A moment bootstrap for the t–J model on the Laves graph at n = 1/2

Spin-½ electrons move on an infinite three-dimensional lattice with sites A, B, C and D in each cell, and the operators c are projected so that no site is doubly occupied. Each cell's bonds, with the far end's cell offset in brackets, are A–B, A–C, A–D, B–C(1,0,0), C–D(0,1,0), D–B(0,0,1). Each site has three bonds.

  H = Σ_bonds [−t T_ij + J(S_i·S_j − (1/4) n_i n_j)],

with T_ij = Σ_σ (c†_iσ c_jσ + h.c.), n_i = n_i↑ + n_i↓ and S_i the spin at i. Here t = 1 and J = 0.3. There are n = 1/2 electrons per site, or 2 per cell, and e is the ground-state energy per site. Which families of operators raise the lower bound on e most?

Bounds on e are rounded outwards (lower ones down, upper ones up), and a tiny safety margin can shift even round values. Gaps and percentages come from the rounded bounds.

For any operators O_a, the matrix ⟨O_a† O_b⟩ is positive semidefinite. The expectation values (moments) of a ground state averaged over the symmetries of H obey this. So the least energy of all symmetric moments that do, and that have the given density, is a lower bound, which a sum of squares certifies. Sites are named by position, so B100 is site B of cell (1,0,0). The equation of motion
  [c↑(A000), H] = −[c↑(B000) + c↑(C000) + c↑(D000)] − 0.075 [n(B000) + n(C000) + n(D000)] c↑(A000) + 0.15([S(B000) + S(C000) + S(D000)]·σ c(A000))↑ + 0.5 n(A000) [c↑(B000) + c↑(C000) + c↑(D000)] − (S(A000)·σ [c(B000) + c(C000) + c(D000)])↑
suggests which O to try, with σ the Pauli matrices.

Positive density matrices on single bonds, kept throughout, give e ≥ −1.5001. At that optimum the amplitudes g = ⟨c†_i↑ c_j↑⟩ around a site have Σg² = 3 × 0.250² ≈ 0.188, about at Pauli's limit ⟨n↑⟩(1 − ⟨n↑⟩) = 0.250 × 0.750 ≈ 0.188. Operators are taken from windows: those of radius 0 to 3, counted in bonds, around the sites A000 B000 C000 D000 B001 hold 5, 12, 26 and 54 sites. Taking as O every c_i and c†_i in the largest window gives −1.0853. That optimum has Σg² = 3 × 0.1687² ≈ 0.085. The site is empty, spin up or spin down with probabilities 0.500, 0.250 and 0.250, and Cauchy–Schwarz limits Σg² to 0.500 × 0.250 ≈ 0.125. With windows of radius 0, 1, 2 and 3 this bound is −1.2082, −1.1307, −1.1065 and −1.0853.

Upper bounds come from trial states. Uncorrelated sites, filled at random, have energy −9/320. A Fermi sea with one fixed spin direction on each site (a net spin of 0.25 per site) gives e ≤ −0.7692. Separate rods holding 5/6 of the bonds, in matrix-product states of bond dimension 50, give e ≤ −0.7114. A gap is the distance from a lower bound to −0.7692, relative to the energy −9/320 + 0.7692 ≈ 0.7411 gained over the uncorrelated sites.

Each round now tries every remaining family and keeps the best. One-site operators fill the window of radius 3, and the others that of radius 2, which has 25 bonds. Here a pair i, j is a bond; a triple i, j, k is any three connected sites; l is two bonds from i; ñ_i = n_i − 2/3. Adjoints and all spin components are included. The 5-site ρ is the density matrix of the sites A000 B000 C000 D000 B001. A ground state also has ⟨[H, O]⟩ = 0, which is tried for number-conserving O of low degree whose equation needs no new moments. Trials above a size limit were skipped. Each entry is the rise of the rounded lower bound, in percent of the distance 0.3161 from −1.0853 to the upper bound, and 0 stands for anything under 0.05.
family | new moments at first | round 1 | round 2 | round 3 | round 4
{n_i, S_i, c†_i c_j} | 354 | 39.0 | 0.3 | 0.2 | 0.1
c_i c_j | 68 | 0 | 0 | 0 | 0
ñ_i c_j | 233 | 26.0 | 1.4 | 1.3 | kept
S_i c_j | 345 | 58.1 | kept | kept | kept
ñ_i ñ_j c_k | 912 | 0.4 | not tried | not tried | not tried
S_i c_l | 734 | 2.8 | not tried | not tried | not tried
S_i S_l | 231 | 0 | 0 | 0 | 0
5-site ρ | 456 | 50.8 | 2.1 | kept | kept
⟨[H, O]⟩ = 0 | 0 | no equations | no equations | 0.1 | 0.2
Most of what 5-site ρ offered in round 1 is also supplied by S_i c_j. Most of what {n_i, S_i, c†_i c_j} offered in round 1 is also supplied by S_i c_j.

In the ladder each row adds to those above it. The last columns are some uncertified means at one optimum. Sums and limits use their unrounded values.
added | moments | largest matrix | seconds for this solve alone | lower bound | gap | T_ij | S_i·S_j | n_i n_j | Σg² | its Cauchy–Schwarz limit
bonds only | 4 | 2 | <0.1 | −1.5001 | 99% | 1.000 | 0.000 | 0.000 | 0.188 | 0.125
c_i | 54 | 54 | <0.1 | −1.0853 | 43% | 0.675 | −0.122 | 0.163 | 0.085 | 0.125
S_i c_j | 399 | 104 | 1 | −0.9015 | 18% | 0.576 | −0.054 | 0.123 | 0.062 | 0.125
5-site ρ | 834 | 104 | 1 | −0.8949 | 17% | 0.570 | −0.045 | 0.172 | 0.061 | 0.125
ñ_i c_j | 1227 | 154 | 4 | −0.8909 | 16% | 0.566 | −0.049 | 0.176 | 0.060 | 0.125
⟨[H, O]⟩ = 0 | 1227 | 154 | 5 | −0.8903 | 16% | 0.566 | −0.048 | 0.173 | 0.060 | 0.125

From the bound −0.8903 after round 4, leaving out c_i costs 0.0308; S_i c_j costs 0.0263; 5-site ρ costs 0.0068; ñ_i c_j costs 0.0043; ⟨[H, O]⟩ = 0 costs 0.0006.

The gap 0.1211 of the best bound splits among the terms of H by the difference of their uncertified means:
term | coefficient per site | mean in the bound | in the best trial state | part of the gap
T_ij | −1.5 | 0.566 | 0.513 | 0.080
S_i·S_j | 0.45 | −0.048 | 0.046 | 0.042
n_i n_j | −0.1125 | 0.173 | 0.184 | −0.001

Result: −0.8903 ≤ e ≤ −0.7692, a gap of 16%.